NO¹⁴⁺ at a bond length of 0.8: bounding the electron's mean position along the axis from both sides by a moment bootstrap

An electron moves around two fixed nuclei on the z axis: A, of charge 8, at z = −0.4, and B, of charge 7, at z = 0.4. Its distances are a from A and b from B. E is the ground-state energy. In atomic units, without the constant Coulomb energy between A and B,
  H = −∇²/2 + V, with V = −8/a − 7/b.
Take it as known from a trial state that E ≤ −40.8535. The trial state's other means are not bounds, however. The task is to bound the electron's mean position along the axis in the exact state, without a basis set.

The configurations are |a − b| ≤ 0.8 ≤ a + b. Let c = (a² + b² − 0.64)/(2ab), the cosine of the angle between the directions to A and B. The lowest state is unique and has no nodes, so it is a function of a and b. With Δ = ∇²,
  |∇a|² = 1, |∇b|² = 1, ∇a·∇b = c, Δa = 2/a, Δb = 2/b.
The quantity to bound is the mean of O = 5a²/8 − 5b²/8. In the trial state, which comes from a large variational calculation, this mean is about −0.381 (computed).

Let ψ be the lowest state, ⟨X⟩ the mean of X with weight |ψ|², and g = ∇ ln ψ. For any function f, ⟨f(H − E)⟩ = 0, which after integrating by parts reads
  ⟨f|g|²/2 + f(V − E) − Δf/4⟩ = 0.
For any vector field Y, integrating by parts gives
  ⟨Y·g + div Y/2⟩ = 0,
where div(h∇v) = ∇h·∇v + hΔv. Here Y and ∇f must stay bounded near the charges, have no jumps, and grow at most like a power, so that no boundary term is left. The bootstrap keeps a few of these identities, forgets that they come from a wave function, and allows any probability distribution of the configuration and of g that satisfies them. The bound is the most extreme mean of any allowed distribution. An identity that this distribution already satisfies can't improve it alone. One that it violates may not either, if other distributions tie with it. To prove a bound, add the identities with multipliers, so that f and Y become sums. Completing the square in g gives
  ⟨f(V − E) − Δf/4 + div Y/2 − |Y|²/(2f)⟩ ≤ 0, provided that f ≥ 0.
As f ≥ 0, this stays true with E raised to −40.8535. Call the function in these brackets U. Then if O + U ≥ C everywhere, ⟨O⟩ ≥ C, and if O − U ≤ C everywhere, ⟨O⟩ ≤ C. “Proved” means that this was verified rigorously for all configurations by Bernstein subdivision. Proved bounds are rounded outwards. Limits are for ε → 0⁺, and a vanishing probability can still add to a mean that is large there. The distributions are rounded, so they meet even the kept identities only to within about 3% of their terms.

Each round scans a list of 26 simple identities (27 for the upper bound) for single additions, taking each f with its matching Y. It also looks for groups, by adding all the identities up to some degree and, if they gain, dropping the least useful in turn. It sets aside additions that gain too little, are numerically doubtful, or would bring more than 6 new identities or 14 in all. Of the rest it keeps the one with the largest estimate of ln(old gap/new gap)/(n + 1), even if another has a better bound. Here n is the number of identities added, and the gap is to the trial state's mean of O. Any other additions shown are picked afterwards, and only if their bounds are worse and don't nearly tie. The tests on the distributions also come afterwards, and play no part in the choice.

First the lower bound. Start with (1), (2) and (3):
  (1) f = 1: ⟨|g|²⟩/2 − 8⟨1/a⟩ − 7⟨1/b⟩ − E = 0.
  (2) Y = ∇a: ⟨∇a·g⟩ + ⟨1/a⟩ = 0.
  (3) Y = ∇b: ⟨∇b·g⟩ + ⟨1/b⟩ = 0.
No bound is found with these alone, so the search first adds (4), (5) and (6):
  (4) f = b: ⟨b|g|²⟩/2 − ⟨1/b⟩/2 − 7 − 8⟨b/a⟩ − E⟨b⟩ = 0.
  (5) Y = b∇a: ⟨b∇a·g⟩ + ⟨b/a⟩ + ⟨c⟩/2 = 0.
  (6) Y = b∇b: ⟨b∇b·g⟩ + 3/2 = 0.
With f = 0.0007 + 0.0988b and Y = (0.8b − 0.0004)∇a + (0.07 − 0.026b)∇b, ⟨O⟩ ≥ −0.411 is proved.
The allowed distribution with the smallest ⟨O⟩ is about this one (computed), which no wave function has:
  probability 0.945 at a = 0.117, b = 0.802 (on the side of A), with g = −8.02∇a − 0.61∇b
  probability 0.033 at a = 1, b = 1.8 (on the axis, on the side of A), with g = −8.06∇a − 0.13∇b
  probability 0.016 at a = 0.83, b = 0.03 (on the axis, on the side of B), with g = −6.44∇a − 18.9∇b
  probability 0.006 at a = 0.7815, b = 0.0185 (between A and B, on the side of B), with g = −5.7∇a − 27.5∇b

Round 1. Some of the candidate identities, tested on this distribution with E = −40.8535:
  (7) f = ab: ⟨ab|g|²⟩/2 − ⟨a/b⟩/2 − ⟨b/a⟩/2 − 7⟨a⟩ − 8⟨b⟩ − ⟨c⟩/2 − E⟨ab⟩ = 0.
    Here the left side is 5.05 − 0.43 − 3.27 − 1.13 − 6.54 − 0.06 + 6.07 ≈ −0.31.
  (8) Y = ab∇a: ⟨ab∇a·g⟩ + 3⟨b⟩/2 + ⟨ac⟩/2 = 0.
    Here the left side is −1.21 + 1.23 + 0.03 ≈ 0.05.
  (9) Y = ab∇b: ⟨ab∇b·g⟩ + 3⟨a⟩/2 + ⟨bc⟩/2 = 0.
    Here the left side is −0.617 + 0.242 + 0.064 ≈ −0.311.
  (10) Y = a∇b: ⟨a∇b·g⟩ + ⟨a/b⟩ + ⟨c⟩/2 = 0.
    Here the left side is −0.856 + 0.852 + 0.064 ≈ 0.060.
  (11) f = b²: ⟨b²|g|²⟩/2 − 3/2 − 8⟨b²/a⟩ − 7⟨b⟩ − E⟨b²⟩ = 0.
    Here the left side is 23.5 − 1.5 − 42.4 − 5.7 + 29.2 ≈ 3.1.
  (12) Y = b²∇a: ⟨b²∇a·g⟩ + ⟨b²/a⟩ + ⟨bc⟩ = 0.
    Here the left side is −5.78 + 5.30 + 0.13 ≈ −0.35.
  (13) Y = b²∇b: ⟨b²∇b·g⟩ + 2⟨b⟩ = 0.
    Here the left side is −1.69 + 1.64 ≈ −0.05.
  (14) f = a²: ⟨a²|g|²⟩/2 − 3/2 − 7⟨a²/b⟩ − 8⟨a⟩ − E⟨a²⟩ = 0.
    Here the left side is 5.94 − 1.50 − 4.20 − 1.29 + 2.48 ≈ 1.43.
  (15) Y = a²∇a: ⟨a²∇a·g⟩ + 2⟨a⟩ = 0.
    Here the left side is −0.574 + 0.323 ≈ −0.251.
  (16) Y = a²∇b: ⟨a²∇b·g⟩ + ⟨a²/b⟩ + ⟨ac⟩ = 0.
    Here the left side is −0.647 + 0.600 + 0.052 ≈ 0.005.
Adding identities to those kept so far would give (computed):
  (7), (8) and (9): ⟨O⟩ ≥ −0.3974
  (10): no gain (meaning under about 1% of what is left to gain)
  (11), (12) and (13): ⟨O⟩ ≥ −0.4056
  (14), (15) and (16): ⟨O⟩ ≥ −0.4065
Keep (7), (8) and (9). Leaving one of them out would give, for example (computed):
  (7) and (8) alone: ⟨O⟩ ≥ −0.4096
  (7) and (9) alone: no gain
With f = 0.00047 + 0.0696b + 0.002ab and Y = (0.002 + 0.56b + 0.05ab)∇a + (0.0453 − 0.016b − 0.06ab)∇b, ⟨O⟩ ≥ −0.3976 is proved.
The allowed distribution with the smallest ⟨O⟩ is about this one (computed), which no wave function has:
  probability 0.9 at a = 0.173, b = 0.792 (on the side of A), with g = −8.1∇a − 0.44∇b
  probability 0.093 at a = 0.3, b = 1.1 (on the axis, on the side of A), with g = −8.17∇a − 0.1∇b
  probability 0.004 at a = 0.813, b = 0.013 (on the axis, on the side of B), with g = −7∇a − 31.8∇b
  probability 0.003 at a = 0.79, b = 0.01 (between A and B, on the side of B), with g = −6.8∇a − 37.8∇b
  probability 2.6ε at a = ε, b = 0.8 + ε (at A), with g = −8.01∇a − 0.58∇b

Round 2. Some of the candidate identities, tested on this distribution with E = −40.8535:
  (12) as above.
    Here the left side is −5.52 + 5.30 + 0.15 ≈ −0.07.
  (17) Y = a∇a: ⟨a∇a·g⟩ + 3/2 = 0.
    Here the left side is −1.55 + 1.50 ≈ −0.05.
  (16) as above.
    Here the left side is −0.255 + 0.432 + 0.039 ≈ 0.216.
  (10) as above.
    Here the left side is −0.578 + 0.709 + 0.075 ≈ 0.206.
Adding identities to those kept so far would give (computed):
  (12): ⟨O⟩ ≥ −0.3920
  (17): ⟨O⟩ ≥ −0.3967
  (16): ⟨O⟩ ≥ −0.3958
  (10): ⟨O⟩ ≥ −0.3962
Keep (12). With f = 0.00054 + 0.075b + 0.0006ab and Y = (0.003 + 0.73b + 0.045ab − 0.16b²)∇a + (0.0467 − 0.034b + 0.11ab)∇b, ⟨O⟩ ≥ −0.3924 is proved.

Round 3. Some of the candidate identities:
  (18) f = a: ⟨a|g|²⟩/2 − ⟨1/a⟩/2 − 8 − 7⟨a/b⟩ − E⟨a⟩ = 0.
Adding identities to those kept so far would give (computed):
  (10): ⟨O⟩ ≥ −0.3916
  (17): no gain
  (10), (17) and (18): ⟨O⟩ ≥ −0.3881
  (15): ⟨O⟩ ≥ −0.3909
Keep (10), (17) and (18). Leaving one of them out would give, for example (computed):
  (17) and (18) alone: ⟨O⟩ ≥ −0.3890
  (10) and (18) alone: ⟨O⟩ ≥ −0.3915
With f = 0.038628 − 0.047a + 0.059b + 0.039ab and Y = (0.282 − 0.37a + 0.6b + 0.34ab − 0.13b²)∇a + (0.0469 + 0.04a − 0.037b + 0.08ab)∇b, ⟨O⟩ ≥ −0.3883 is proved.
The allowed distribution with the smallest ⟨O⟩ is about this one (computed), which no wave function has:
  probability 0.717 at a = 0.173, b = 0.755 (on the side of A), with g = −8∇a − 0.45∇b
  probability 0.18 at a = 0.27, b = 1.07 (on the axis, on the side of A), with g = −7.71∇a − 0.41∇b
  probability 0.069 at a = 0.023, b = 0.823 (on the axis, on the side of A), with g = −7.9∇a − 0.22∇b
  probability 0.024 at a = 0.225, b = 0.575 (between A and B, on the side of A), with g = −8.13∇a − 0.67∇b
  probability 0.006 at a = 1.1, b = 0.3 (on the axis, on the side of B), with g = −8.89∇a − 6.07∇b
  probability 0.004 at a = 0.765, b = 0.035 (between A and B, on the side of B), with g = −5∇a − 13.5∇b

Round 4. Some of the candidate identities, tested on this distribution with E = −40.8535:
  (11) as above.
    Here the left side is 21.5 − 1.5 − 41.5 − 5.6 + 27.4 ≈ 0.3.
  (13) as above.
    Here the left side is −1.68 + 1.61 ≈ −0.07.
  (16) as above.
    Here the left side is −0.210 + 0.134 + 0.029 ≈ −0.047.
  (15) as above.
    Here the left side is −0.375 + 0.379 ≈ 0.004.
Adding identities to those kept so far would give (computed):
  (11) and (13): ⟨O⟩ ≥ −0.3880
  (16): ⟨O⟩ ≥ −0.3869
  (15): no gain
Keep (16). With f = 0.05566 − 0.068a + 0.05604b + 0.063ab and Y = (0.4545 − 0.6a + 0.49b + 0.6ab − 0.08b²)∇a + (0.03737 + 0.15a − 0.028b − 0.07a² + 0.019ab)∇b, ⟨O⟩ ≥ −0.3872 is proved.

Now the upper bound. Start with (1), (2) and (3).
No bound is found with these alone, so the search first adds (19), (20) and (21):
  (19) f = a³: ⟨a³|g|²⟩/2 − 3⟨a⟩ − 7⟨a³/b⟩ − 8⟨a²⟩ − E⟨a³⟩ = 0.
  (20) Y = a³∇a: ⟨a³∇a·g⟩ + 5⟨a²⟩/2 = 0.
  (21) Y = a³∇b: ⟨a³∇b·g⟩ + ⟨a³/b⟩ + 3⟨a²c⟩/2 = 0.
With f = 0.0243 + 0.3043a³ and Y = (0.2 + 0.35a³)∇a + (0.032 + 2.4a³)∇b, ⟨O⟩ ≤ −0.215 is proved.
The allowed distribution with the largest ⟨O⟩ is about this one (computed), which no wave function has:
  probability 0.6 at a = 0.27, b = 0.68 (on the side of A), with g = −6.83∇a − 2.62∇b
  probability 0.25 at a = 0.085, b = 0.885 (on the axis, on the side of A), with g = −8.18∇a − 1.4∇b
  probability 0.15 at a = 0.7265, b = 0.0735 (between A and B, on the side of B), with g = −2.37∇a − 6.75∇b
  probability 0.17ε at a = 0.8 + ε, b = ε (at B), with g = −2.11∇a − 7∇b
  probability 0.054ε³ at a = 1/ε + 0.8, b = 1/ε (far away, on the axis, on the side of B), with g = −1.2∇a − 7.89∇b

Round 1. Some of the candidate identities, tested on this distribution with E = −40.8535:
  (4) as above.
    Here the left side is 19.1 − 1.7 − 7.0 − 33.0 + 26.2 ≈ 3.6.
  (5) as above.
    Here the left side is −4.55 + 4.13 − 0.04 ≈ −0.46.
  (6) as above.
    Here the left side is −2.44 + 1.50 ≈ −0.94.
  (10) as above.
    Here the left side is −0.79 + 1.88 − 0.04 ≈ 1.05.
Adding identities to those kept so far would give (computed):
  (4), (5) and (6): ⟨O⟩ ≤ −0.237
  (10): ⟨O⟩ ≤ −0.261
  (6): ⟨O⟩ ≤ −0.233
Keep (10). With f = 0.0408 + 0.288a³ and Y = (0.327 + 0.2a³)∇a + (0.026 + 0.08a + 2.4a³)∇b, ⟨O⟩ ≤ −0.257 is proved.

Round 2. Adding identities to those kept so far would give (computed):
  (6): ⟨O⟩ ≤ −0.269
  (5): ⟨O⟩ ≤ −0.272
  (17): ⟨O⟩ ≤ −0.273
  (4), (9), (14) and (17): ⟨O⟩ ≤ −0.314
Keep (4), (9), (14) and (17). Leaving one of them out would give, for example (computed):
  (4), (9) and (17) alone: ⟨O⟩ ≤ −0.286
  (4), (14) and (17) alone: ⟨O⟩ ≤ −0.279
With f = 0.0777 − 0.037b − 0.13a² + 0.372a³ and Y = (0.388 − 0.28a + 0.46a³)∇a + (0.0335 + 0.21a − 0.4ab + 2.1a³)∇b, ⟨O⟩ ≤ −0.31 is proved.
One more round was tried, but did not end in a better proved bound.

Together, −0.3872 ≤ ⟨O⟩ ≤ −0.31.